Casimir bounds for spins 1/2 on a tetrahedron with a bridging site beside each edge

All 10 sites have spin s = 1/2. H = Σ J Sᵢ·Sⱼ over 18 bonds:
J = 4 on 1–5, 1–6, 1–7, 2–5, 2–8, 2–9, 3–6, 3–8, 3–10, 4–7, 4–9, 4–10
J = 1 on 1–2, 1–3, 1–4, 2–3, 2–4, 3–4
Bound E₀, the lowest of its 1024 energies, by splitting H into solvable pieces.

Bounds are rounded outwards (lower ones down, upper ones up). Gaps, the slack and its shares come from the printed numbers.

If H is a sum of pieces, E₀ is at least the sum of their lowest eigenvalues. S(A) sums the spins on the sites A, so S(A)² = Σ s(s+1) + 2Σ Sᵢ·Sⱼ. Two such spins of sizes a and b, coupled to c (written a ⊗ b → c), have S(A)·S(B) = [c(c+1) − a(a+1) − b(b+1)]/2. Images are under the 24 symmetries generated by (3 4)(6 7)(8 9), (2 3)(5 6)(9 10) and (1 2)(6 8)(7 9).

Minimizing each bond, E₀ ≥ −6×(1/2)×(1/2 + 1) − 12×4×(1/2)×(1/2 + 1) = −40.5. That would need S₁·S(2…7) = −6×0.75 = −4.5, below its minimum −2.

A star is a site with some of its neighbours. A linear program shares the couplings among stars:
  0.5 S₁·S(2,5,6,7) ≥ −0.5×(1/2)×(2 + 1) = −0.75 [12 images]
  2.5 S₁·S(5,6,7) ≥ −2.5×(1/2)×(3/2 + 1) = −3.125; likewise S₂·S(5,8,9), S₃·S(6,8,10) and S₄·S(7,9,10)
Pairs in several pieces get their full J: 2×0.5 = 1 on 1–2; 2.5 + 3×0.5 = 4 on 1–5 (and pairs equivalent by symmetry). So E₀ ≥ −12×0.75 − 4×3.125 = −21.5. No weights do better: ⟨Sᵢ·Sⱼ⟩ = −0.25 on 1–2, 1–3, 1–4, 2–3, 2–4, 3–4; −5/12 on 1–5, 1–6, 1–7, 2–5, 2–8, 2–9, 3–6, 3–8, 3–10, 4–7, 4–9, 4–10 obeys all such inequalities at this energy. But it makes S(1,2,5)² = 2.25 + 2×(−0.25 − 2×5/12) = 1/12, below its minimum 0.75.

Adding triangles and tetrahedra:
  3 S₁·S(5,6,7) ≥ −3×(1/2)×(3/2 + 1) = −3.75; likewise S₂·S(5,8,9), S₃·S(6,8,10) and S₄·S(7,9,10)
  0.5 S(1,2,5)² ≥ 0.5×(1/2)×(3/2) = 0.375; likewise S(1,3,6)², S(1,4,7)², S(2,3,8)², S(2,4,9)² and S(3,4,10)²
Pairs in several pieces get their full J: 3 + 1 = 4 on 1–5 (and pairs equivalent by symmetry). Subtract the squares' s(s+1) terms, 9×0.75 = 6.75. So E₀ ≥ −4×3.75 + 6×0.375 − 6.75 = −19.5. Bicliques such as S(1,2)·S(3,4,5) gain nothing.

S(A)², S(B)² and S(A)·S(B) commute, so mixed pieces are solvable too, bonded or not:
  (7/20) S(1,2,3,4)·S(5…10) + (69/200) S(1,2,3,4)² + (3/50) S(5…10)² is least at 2 ⊗ 3 → 1: (7/20)×(−8) + (69/200)×6 + (3/50)×12 = −1/100
  −(81/100) S₅·S(3,4,6…10) + (27/200) S(3,4,6…10)² is least at 1/2 ⊗ 3/2 → 2: −(81/100)×(3/4) + (27/200)×(15/4) = −81/800 [6 images]
  −(4/25) S₅·S(3,4,6,7,8,9) + (1/50) S(3,4,6,7,8,9)² is least at 1/2 ⊗ 2 → 5/2: −(4/25)×1 + (1/50)×6 = −1/25 [6 images]
  −(13/100) S(5,10)·S(6,7,8,9) + (13/100) S(5,10)² is least at 1 ⊗ 2 → 3: −(13/100)×2 + (13/100)×2 = 0 [3 images]
  (69/25) S₁·S(5,6,7) + (23/50) S(5,6,7)² is least at 1/2 ⊗ 3/2 → 1: (69/25)×(−5/4) + (23/50)×(15/4) = −69/40 [4 images]
Pairs in several pieces get their full J: 69/100 + 27/100 + 1/25 = 1 on 1–2; 69/25 + 7/20 + 3×27/100 + 2×1/25 = 4 on 1–5; 7/20 + 2×27/100 + 2×1/25 − 4/25 − 81/100 = 0 on 1–8; 23/25 + 4×27/100 + 3/25 + 2×1/25 − 2×13/100 − 2×4/25 − 2×81/100 = 0 on 5–6; 4×27/100 + 13/50 + 3/25 + 4×1/25 − 2×81/100 = 0 on 5–10 (and pairs equivalent by symmetry). Subtract the squares' s(s+1) terms, (1443/100)×(3/4) = 4329/400. So E₀ ≥ −1/100 − 6×81/800 − 6×1/25 − 4×69/40 − 4329/400 = −929/50.

Any state's mean energy bounds E₀ from above. A collinear state with 5…10 down frustrates 1–2, 1–3, 1–4, 2–3, 2–4, 3–4 and gives −12×1 + 6×0.25 = −10.5. In a coupled state Sᵢ acts as gᵢS(A) (projection theorem), with g = 1 at first. Joining A to B adds the energy K times the product S(A)·S(B), where K = Σ J gᵢgⱼ over the bonds between them:
  Align S(1,3) to 1: g = 1/2, inner bonds 1×0.25 = 0.25.
  Align S(5,8) to 1: g = 1/2.
  Align S(7,9,10) to 3/2: g = 1/3.
  S₄ with S(7,9,10), 1/2 ⊗ 3/2 → 1: product (2 − 0.75 − 3.75)/2 = −1.25, K = 3×4×(1/3) = 4, energy −5; g scales by (0.75 − 1.25)/2 = −1/4 and 5/4.
  S(4,7,9,10) with S(5,8), 1 ⊗ 1 → 2: product (6 − 2 − 2)/2 = 1, K = 0, energy 0; g scales by 1/2 and 1/2.
  S₂ with S(4,5,7,8,9,10), 1/2 ⊗ 2 → 3/2: product (3.75 − 0.75 − 6)/2 = −1.5, K = 1×(−1/8) + 2×4×(1/4) + 4×(5/24) = 65/24, energy −4.0625; g scales by (0.75 − 1.5)/3.75 = −1/5 and 6/5.
  S(2,4,5,7,8,9,10) with S₆, 3/2 ⊗ 1/2 → 2: product (6 − 3.75 − 0.75)/2 = 0.75, K = 0, energy 0; g scales by (3.75 + 0.75)/6 = 3/4 and 1/4.
  S(1,3) with S(2,4…10), 1 ⊗ 2 → 1: product (2 − 2 − 6)/2 = −3, K = 2×1×(−3/20)×(1/2) + 2×1×(−9/80)×(1/2) + 2×4×(9/40)×(1/2) + 2×4×(1/4)×(1/2) + 2×4×(3/16)×(1/2) = 2.3875, energy −7.1625.
So E₀ ≤ 0.25 − 5 − 4.0625 − 7.1625 = −15.975, with S = 1.

method | certified E₀ | relative gap to −17.896
18 bonds | ≥ −40.500 | 126%
+ 234 stars | ≥ −21.500 | 20%
+ 11 triangles and tetrahedra | ≥ −19.500 | 9.0%
+ 21 bicliques | ≥ −19.500 | 9.0%
20 pieces as above | ≥ −18.580 | 3.8%
best mixed pieces found (<0.1 s) | ≥ −18.577 | 3.8%
SDP, ⟨O†O⟩ ≥ 0 for O linear in the spins (5 moments, <0.1 s) | ≥ −31.501 | 76%
SDP, O quadratic (42 moments, 0.1 s) | ≥ −18.070 | 0.97%
collinear | ≤ −10.500 | 41%
coupled | ≤ −15.975 | 11%
diagonalization (blocks ≤ 90, <0.1 s) | −17.897 to −17.896 | 0

Uncertified ⟨Sᵢ·Sⱼ⟩, averaged over images, in the ground state (coupled state in brackets): 0.157 (0.204) on 1–2, −0.392 (−0.358) on 1–5. The last split's slack, −17.896 + 18.58 = 0.684, divides among its pieces by how far their means in that state (from unrounded correlations) exceed their minima:
piece | mean | minimum | share with images
2.76 S₁·S(5,6,7) + 0.46 S(5,6,7)² | −1.662 | −1.725 | 37%
−0.81 S₅·S(3,4,6…10) + 0.135 S(3,4,6…10)² | −0.0597 | −81/800 | 36%
−0.16 S₅·S(3,4,6,7,8,9) + 0.02 S(3,4,6,7,8,9)² | −0.0254 | −0.04 | 13%
−0.13 S(5,10)·S(6,7,8,9) + 0.13 S(5,10)² | 0.0275 | 0 | 12%
0.35 S(1,2,3,4)·S(5…10) + 0.345 S(1,2,3,4)² + 0.06 S(5…10)² | 0.002 | −0.01 | 2%

Diagonalization finds S = 1 for the ground state. It puts other total spins, led by 0, above −14.740, so at least 3.156 higher.